A ferromagnet with one antiferromagnetic bond on a graph of seven sites and twelve bonds

For spins ½, Dᵢⱼ = 1/4 − Sᵢ·Sⱼ projects a pair on its singlet. Up to which K is the polarized state, of energy 0, a ground state?
  (a) H = 4D₁₂ + D₁₃ + D₁₄ + 4D₂₅ + 4D₂₆ + D₃₄ + D₃₅ + D₄₆ + D₄₇ + D₅₇ + D₆₇ − K·D₃₇
  (b) H = 3D₁₃ + 3D₁₄ + 2D₂₅ + 2D₂₆ + D₃₄ + 3D₃₅ + D₃₇ + 3D₄₆ + D₄₇ + 3D₅₇ + 3D₆₇ − K·D₁₂
  (c) H = D₁₂ + 2D₁₃ + 2D₁₄ + D₂₅ + D₂₆ + 2D₃₅ + 2D₃₇ + 2D₄₆ + 2D₄₇ + 2D₅₇ + 2D₆₇ − K·D₃₄
  (d) H = D₁₂ + D₁₃ + D₁₄ + D₂₅ + D₂₆ + D₃₄ + D₃₅ + D₃₇ + D₄₇ + D₅₇ + D₆₇ − K·D₄₆

Bounds are rounded outwards (lower ones down, upper ones up).

(a) By the octopus inequality of Caputo, Liggett and Richthammer, a star of positive couplings obeys Σᵢ JᵢDₖᵢ ≥ Σ JᵢJⱼDᵢⱼ/ΣJ, summed over the pairs of its ends, just as a star of conductances equals a mesh. Remove sites 1, 5, 6, 2 and 4 in turn:
  4D₁₂ + D₁₃ + D₁₄ ≥ (2/3)D₂₃ + (2/3)D₂₄ + (1/6)D₃₄, making (7/6)D₃₄
  4D₂₅ + D₃₅ + D₅₇ ≥ (2/3)D₂₃ + (2/3)D₂₇ + (1/6)D₃₇, making (4/3)D₂₃
  4D₂₆ + D₄₆ + D₆₇ ≥ (2/3)D₂₄ + (2/3)D₂₇ + (1/6)D₄₇, making (4/3)D₂₄, (4/3)D₂₇ and (7/6)D₄₇
  (4/3)D₂₃ + (4/3)D₂₄ + (4/3)D₂₇ ≥ (4/9)D₃₄ + (4/9)D₃₇ + (4/9)D₄₇, making (29/18)D₃₄, (11/18)D₃₇ and (29/18)D₄₇
  (29/18)D₃₄ + (29/18)D₄₇ ≥ (29/36)D₃₇, making (17/12)D₃₇
So H ≥ (17/12 − K)D₃₇, whatever the number of flipped spins.

One flipped spin with amplitudes cᵢ has 2⟨ψ|Dᵢⱼ|ψ⟩ = (cᵢ − cⱼ)². Take the network's voltages, in reverse order: c₃ = 12, c₇ = 0,
  c₄ = (c₃ + c₇)/2 = 6
  c₂ = (c₃ + c₄ + c₇)/3 = 6
  c₆ = (4c₂ + c₄ + c₇)/6 = 5
  c₅ = (4c₂ + c₃ + c₇)/6 = 6
  c₁ = (4c₂ + c₃ + c₄)/6 = 7
Then 2⟨ψ|H|ψ⟩ = 4·1² + 5² + 1² + 4·1² + 6² + 6² + 1² + 6² + 6² + 5² − 12²K = 204 − 144K. The threshold is exactly K = 17/12 ≈ 1.4167.

Subtracting the mean of c leaves this unchanged, and makes the squared norm 326 − 42²/7 = 74. At K = 2, then, the ground-state energy is at least 17/12 − 2 = −7/12 ≥ −0.5834 and at most (204 − 288)/(2·74) = −21/37 ≤ −0.5675. Numerically (uncertified) it is −0.570.

(b) Remove sites 5, 6, 7, 3 and 4 in turn:
  2D₂₅ + 3D₃₅ + 3D₅₇ ≥ (3/4)D₂₃ + (3/4)D₂₇ + (9/8)D₃₇, making (17/8)D₃₇
  2D₂₆ + 3D₄₆ + 3D₆₇ ≥ (3/4)D₂₄ + (3/4)D₂₇ + (9/8)D₄₇, making (3/2)D₂₇ and (17/8)D₄₇
  (3/2)D₂₇ + (17/8)D₃₇ + (17/8)D₄₇ ≥ (51/92)D₂₃ + (51/92)D₂₄ + (289/368)D₃₄, making (30/23)D₂₃, (30/23)D₂₄ and (657/368)D₃₄
  3D₁₃ + (30/23)D₂₃ + (657/368)D₃₄ ≥ (160/249)D₁₂ + (73/83)D₁₄ + (730/1909)D₂₄, making (322/83)D₁₄ and (140/83)D₂₄
  (322/83)D₁₄ + (140/83)D₂₄ ≥ (3220/2739)D₁₂, making (20/11)D₁₂
So H ≥ (20/11 − K)D₁₂.

The voltages are c₁ = 33, c₂ = 0,
  c₄ = (23c₁ + 10c₂)/33 = 23
  c₃ = (368c₁ + 219c₄ + 160c₂)/747 = 23
  c₇ = (17c₃ + 17c₄ + 12c₂)/46 = 17
  c₆ = (2c₂ + 3c₄ + 3c₇)/8 = 15
  c₅ = (2c₂ + 3c₃ + 3c₇)/8 = 15
Then 2⟨ψ|H|ψ⟩ = 3·10² + 3·10² + 2·15² + 2·15² + 3·8² + 6² + 3·8² + 6² + 3·2² + 3·2² − 33²K = 1980 − 1089K. The threshold is exactly K = 20/11 ≈ 1.8182.

The squared norm becomes 2886 − 126²/7 = 618. At K = 2, then, the ground-state energy is at least 20/11 − 2 = −2/11 ≥ −0.1819 and at most (1980 − 2178)/(2·618) = −33/206 ≤ −0.1601. Numerically it is −0.161.

(c) Remove sites 1, 5, 6, 2 and 7 in turn:
  D₁₂ + 2D₁₃ + 2D₁₄ ≥ (2/5)D₂₃ + (2/5)D₂₄ + (4/5)D₃₄
  D₂₅ + 2D₃₅ + 2D₅₇ ≥ (2/5)D₂₃ + (2/5)D₂₇ + (4/5)D₃₇, making (4/5)D₂₃ and (14/5)D₃₇
  D₂₆ + 2D₄₆ + 2D₆₇ ≥ (2/5)D₂₄ + (2/5)D₂₇ + (4/5)D₄₇, making (4/5)D₂₄, (4/5)D₂₇ and (14/5)D₄₇
  (4/5)D₂₃ + (4/5)D₂₄ + (4/5)D₂₇ ≥ (4/15)D₃₄ + (4/15)D₃₇ + (4/15)D₄₇, making (16/15)D₃₄, (46/15)D₃₇ and (46/15)D₄₇
  (46/15)D₃₇ + (46/15)D₄₇ ≥ (23/15)D₃₄, making (13/5)D₃₄
So H ≥ (13/5 − K)D₃₄.

The voltages are c₃ = 10, c₄ = 0,
  c₇ = (c₃ + c₄)/2 = 5
  c₂ = (c₃ + c₄ + c₇)/3 = 5
  c₆ = (c₂ + 2c₄ + 2c₇)/5 = 3
  c₅ = (c₂ + 2c₃ + 2c₇)/5 = 7
  c₁ = (c₂ + 2c₃ + 2c₄)/5 = 5
Then 2⟨ψ|H|ψ⟩ = 2·5² + 2·5² + 2² + 2² + 2·3² + 2·5² + 2·3² + 2·5² + 2·2² + 2·2² − 10²K = 260 − 100K. The threshold is exactly K = 13/5 = 2.6.

The squared norm becomes 233 − 35²/7 = 58. At K = 3, then, the ground-state energy is at least 13/5 − 3 = −2/5 = −0.4 and at most (260 − 300)/(2·58) = −10/29 ≤ −0.3448. Numerically it is −0.351.

(d) Remove sites 1, 5, 3, 2 and 7 in turn:
  D₁₂ + D₁₃ + D₁₄ ≥ (1/3)D₂₃ + (1/3)D₂₄ + (1/3)D₃₄, making (4/3)D₃₄
  D₂₅ + D₃₅ + D₅₇ ≥ (1/3)D₂₃ + (1/3)D₂₇ + (1/3)D₃₇, making (2/3)D₂₃ and (4/3)D₃₇
  (2/3)D₂₃ + (4/3)D₃₄ + (4/3)D₃₇ ≥ (4/15)D₂₄ + (4/15)D₂₇ + (8/15)D₄₇, making (3/5)D₂₄, (3/5)D₂₇ and (23/15)D₄₇
  (3/5)D₂₄ + D₂₆ + (3/5)D₂₇ ≥ (3/11)D₄₆ + (9/55)D₄₇ + (3/11)D₆₇, making (56/33)D₄₇ and (14/11)D₆₇
  (56/33)D₄₇ + (14/11)D₆₇ ≥ (8/11)D₄₆, making D₄₆
So H ≥ (1 − K)D₄₆.

The voltages are c₄ = 7, c₆ = 0,
  c₇ = (4c₄ + 3c₆)/7 = 4
  c₂ = (5c₆ + 3c₄ + 3c₇)/11 = 3
  c₃ = (2c₄ + 2c₇ + c₂)/5 = 5
  c₅ = (c₂ + c₃ + c₇)/3 = 4
  c₁ = (c₂ + c₃ + c₄)/3 = 5
Then 2⟨ψ|H|ψ⟩ = 2² + 2² + 1² + 3² + 2² + 1² + 1² + 3² + 4² − 7²K = 49 − 49K. The threshold is exactly K = 1.

The squared norm becomes 140 − 28²/7 = 28. At K = 2, then, the ground-state energy is at least 1 − 2 = −1 and at most (49 − 98)/(2·28) = −7/8 = −0.875. Numerically it is −0.914.